The 3pσ level of NeH¹⁰⁺ at R = 1.5 bohr

An electron in ℝ³ has H = −½Δ − 10/r_A − 1/r_B in atomic units, with A and B fixed 1.5 apart. In ξ = (r_A+r_B)/1.5 and η = (r_B−r_A)/1.5, 3pσ has axial angular momentum m = 0, one node in ξ and one node in η. We enclose the 3pσ eigenvalue E.

Bounds are rounded outwards (lower ones down, upper ones up). Gaps and percentages come from the printed numbers, unless stated otherwise.

At R = 0 the level is the 3p state of charge 11, at −121/18. 2sσ and 3pσ never cross, so at large R they end at −25/2 (n = 2 on A) and −50/9 (n = 3 on A), 3pσ with parabolic numbers n₁ = 1, n₂ = 1. The multipole series −50/9 − 1/R + 9/(25R³) estimates −6.116, without proof.

With E = −(8/9)p², 2r_Ar_B(H−E) splits into
X = −∂(ξ²−1)∂ + p²(ξ²−1) − 16.5ξ on ξ > 1 and Y = −∂(1−η²)∂ + p²(1−η²) − 13.5η on |η| < 1.
Let α be X's second eigenvalue, and β Y's second. Both grow with p, and they cancel at the p of 3pσ. So any p and λ with α ≥ λ ≥ −β prove E ≥ −(8/9)p², and the reverse inequalities prove the reverse.

For a lower bound take p = 2.64 and λ = −5, and put ν = 16.5/2p = 25/8 and x = 5.28(ξ−1). Expand in Laguerre functions, f = e^(−x/2) Σ cₖLₖ(x). X is the diagonal 10.56(k+1/2) − ν(ν−1) − 16.5, plus D†D with D = x d/dx + x/2 − 17/8. D†D is a sum of squares that link neighbouring k. Dropping the squares that reach k ≥ 3 can only lower X + 5. It leaves a diagonal tail ≥ 18.8 and this form, exact in the proof and rounded here:
−12.86c₀² − 2.301c₁² + 8.259c₂² + (2.125c₀ + c₁)² + (1.125c₁ + 2c₂)².
Gaussian elimination, here and below on the exact form, gives the pivots −8.35 (c₀), 0.506 (c₁), 2.26 (c₂). Each negative one counts an eigenvalue under λ, and with one negative pivot, α ≥ −5.

On series Σ (2l+1)uₗPₗ(η) of Legendre polynomials, Y − 5 has the form Σ [(2l+1)(l²+l−18.5)uₗ² + 13.5(l+1)(uₗ−uₗ₊₁)² + 6.9696(l+1)(l+2)(uₗ−uₗ₊₂)²/(2l+3)]. Dropping the squares that reach l ≥ 7 leaves a tail ≥ 37.5 and this symmetric 7×7 band matrix:
l | diagonal | to l+1 | to l+2 | pivot
0 | −0.3536 | −13.5 | −4.646 | −0.354
1 | −0.6365 | −27 | −8.364 | 515
2 | 21.59 | −40.5 | −11.95 | 38.7
3 | 72.85 | −54 | −15.49 | 35.3
4 | 166.0 | −67.5 | −19.01 | 39.8
5 | 290.5 | −81 | – | 50.6
6 | 405.5 | – | – | 78.0
With one negative pivot, β ≥ 5 and E ≥ −(8/9)(2.64)² ≥ −6.196.

For an upper bound keep every square, but set the coefficients with k ≥ 3 or l ≥ 7 to zero, which can only raise α and β. At p = 2.62, λ = −5 and ν = 825/262, X + 5 gives
−13.03c₀² − 2.546c₁² + 7.934c₂² + (2.149c₀ + c₁)² + (1.149c₁ + 2c₂)² + (0.1489c₂)²,
with pivots −8.41 (c₀), 0.323 (c₁), −4.41 (c₂), so α < −5. Y − 5 gives Σ [(2l+1)(l²+l−18.5)uₗ² + 13.5(l+1)(uₗ−uₗ₊₁)² + 6.8644(l+1)(l+2)(uₗ−uₗ₊₂)²/(2l+3)]:
l | diagonal | to l+1 | to l+2 | pivot
0 | −0.4237 | −13.5 | −4.576 | −0.424
1 | −0.7627 | −27 | −8.237 | 429
2 | 21.34 | −40.5 | −11.77 | 37.9
3 | 72.49 | −54 | −15.25 | 33.8
4 | 165.5 | −67.5 | −18.72 | 33.4
5 | 312.4 | −81 | – | 22.6
6 | 525.3 | – | – | −299
With 2 negative pivots, β < 5 and E < −6.101.

Keeping N Laguerre and L Legendre terms, and tuning p, gives these bounds on E. The spreads are the distances between the two bounds on α, and on β, at the true p.
N | L | α spread | β spread | lower | upper | gap/(−E) | time
0 | 0 | – | – | −21.1 | none | – | 5 ms
3 | 3 | 0.0006 | 11 | −10.2 | −4.9 | 86% | 8 ms
3 | 5 | 0.0006 | 2 | −6.75 | −6.04 | 12% | 8 ms
3 | 7 | 0.0006 | 0.04 | −6.160 | −6.145 | 0.24% | 7 ms
3 | 9 | 0.0006 | 0.0001 | −6.14646 | −6.14618 | 0.0046% | 7 ms
4 | 11 | 5×10⁻⁶ | 2×10⁻⁷ | −6.1462628 | −6.1462608 | 3.3×10⁻⁵% | 7 ms
5 | 11 | 1×10⁻⁷ | 2×10⁻⁷ | −6.14626159 | −6.14626147 | 2.0×10⁻⁶% | 7 ms
The first row, with no squares, solves 6p + 8.25/p − 68.0625/p² = 28. With long cuts but one whole group of squares omitted, the bound is −14.4 without 13.5(1−η) (134% too low), −8.75 without p²(1−η²) (42% too low) and −6.92 without D†D (13% too low). The estimate −6.116 was 0.49% too high.

Uncertified, the eigenfunctions of X and Y for 3pσ have ⟨ξ⟩ = 1.602, ⟨ξ²⟩ = 2.838, ⟨η⟩ = 0.486 and ⟨η²⟩ = 0.357. So ⟨1/r_A⟩ = (4/3)(1.602 + 0.486)/(2.838 − 0.357) = 1.12, ⟨1/r_B⟩ = (4/3)(1.602 − 0.486)/(2.838 − 0.357) = 0.600. Their unrounded values give ⟨−½Δ⟩ = 5.67 and, by the virial theorem, dE/dR = 0.32.

Going through the united atom's n = 3 shell, cuts that reach a gap of 0.01% before rounding give:
level | ξ, η nodes | p | N | L | E
3sσ | 2, 0 | 2.6 | 4 | 8 | [−5.9686, −5.9682]
3pσ | 1, 1 | 2.6 | 3 | 9 | [−6.1465, −6.1461]
3pπ | 1, 0 | 2.6 | 4 | 7 | [−6.0380, −6.0377]
3dσ | 0, 2 | 2.8 | 3 | 9 | [−6.9137, −6.9131]
3dπ | 0, 1 | 2.7 | 3 | 8 | [−6.3232, −6.3228]
3dδ | 0, 0 | 2.6 | 2 | 7 | [−6.1374, −6.1371]
This proves 3dσ < 3dπ < 3pσ < 3dδ < 3pπ < 3sσ.